Stark shift of ClSeI at 30 kV/cm

Treat ClSeI as a rigid rotor with principal axes a, b and c, ignoring nuclear spin. Its calculated dipole (B3LYP/def2-TZVPPD) is 0.65 D along the a axis and 0.74 D along the b axis. With no angular momentum about the field, a state is a function of the field's direction n = (x, y, z) in the frame (a, b, c). In GHz, with its rounded rotational constants, a coupling of 0.5034 per D·kV/cm and L = −i n×∇ on the unit sphere,

H = 5.82 L_x² + 1.03 L_y² + 0.876 L_z² − 9.8x − 11.2y.

Bound its lowest eigenvalue E, and how well 30 kV/cm orients the dipole. All claims are about this model, not about experiment.

Bounds, including derived ones and any figure marked "at least", are rounded outwards (lower ones down, upper ones up), and the field term's minimum is rounded down. Gaps and percentages come from the printed bounds.

The field term alone gives E ≥ −14.8823. To use the kinetic energy, take Barta's bound E ≥ min Hψ/ψ with ψ = exp(k·n). The linear part of this local energy is (1.906k_x − 9.8)x + (6.696k_y − 11.2)y, when k_z = 0, and the rest is −5.82(n×k)_x² − 1.03(n×k)_y² − 0.876(n×k)_z². Cancelling the linear part, with k ≈ (5.14, 1.67, 0), proves E ≥ −43.6, worse than before. The better choice k = (1.3, 0.84, 0) has

Hψ/ψ ≈ −7.322x − 5.575y − 0.618x² + 1.913xy − 1.48y² − 5.847z².

Add 5.85(x² + y² + z² − 1), which is zero, and complete the squares:

5.232(x + 0.1828y − 0.6998)² + 4.195(y − 0.505)² + 0.002708z² − 9.482.

Done in exact fractions, this gives E ≥ −9.49.

From above, k = (1.8, 1.1, 0) has |⟨n⟩| = coth 2|k| − 1/(2|k|) = 0.763410, with |k| = 2.10950, and energy (0.763410/2.10950)(0.953·1.8² + 3.348·1.1² − 9.8·1.8 − 11.2·1.1). Hence E ≤ −8.258.

For a convergent ladder, keep the spherical harmonics up to J, and within the rest replace the field term by its minimum, about −14.8823. That lowers H and leaves only shell J + 1 coupled; higher shells lie above 0.876(J + 2)(J + 3) − 14.8823. At J = 0 the coupled levels solve E = −9.8²/[3(−12.98 − E)] − 11.2²/[3(−8.19 − E)], the rest of shell 1 lies at −8.03, and the bound is the least of all these.

J | lower | Ritz (upper) | gap/|E| | time
0 | −16 | 0 | 192% | 5 ms
1 | −12.3 | −6.7 | 67% | 5 ms
2 | −8.65 | −8.14 | 6.1% | 6 ms
3 | −8.341 | −8.317 | 0.29% | 8 ms
4 | −8.33000 | −8.32927 | 0.0088% | 7 ms
5 | −8.329739 | −8.329723 | 0.00019% | 10 ms
6 | −8.3297343 | −8.3297340 | 3.6×10⁻⁶% | 10 ms

So the exponentials miss E by 14% from below and 0.86% from above, and the ladder passes them at J = 2 and J = 3. Second-order perturbation theory, −(9.8²/1.906 + 11.2²/6.696)/3 = −23.0, is too low by at least 14. Harmonic libration about the field, with quanta 5.106 and 10.55, gives half their sum less 14.8823, or −7.054, too high by at least 1.2. Taken alone, the dipole along a gives [−5.9712, −5.9711] and the dipole along b gives [−4.4821, −4.4820]; their sum is too low by at least 2.1.

E is concave in the field, and its slope against the relative field is −√(9.8² + 11.2²)⟨cos⟩, for the angle between dipole and field. At 29.7 and 30.3 kV/cm it is at least −8.22088 and −8.4388, against at most −8.32973 midway. So (−8.22088 + 8.32973)/0.01 ≤ √(9.8² + 11.2²)⟨cos⟩ ≤ (−8.32973 + 8.4388)/0.01, and for ClSeI ⟨cos⟩ lies in [0.7314, 0.7329]. The last Ritz state has ⟨n⟩ = (0.642, 0.411, 0), uncertified, for a dipole along (0.659, 0.753, 0). The next eigenvalue of this H, 1.906 above E without a field, lies in [−2.663856, −2.663846] by the last row's matrices, which is 5.66587 to 5.66589 above it.

Gaps and ratios use the printed bounds unless stated. Intermediate decimals and uncertified values are each rounded from full precision, but the libration estimate uses the printed ones. The comparisons with E use the table's best bounds, which are tighter than the worked exponentials'.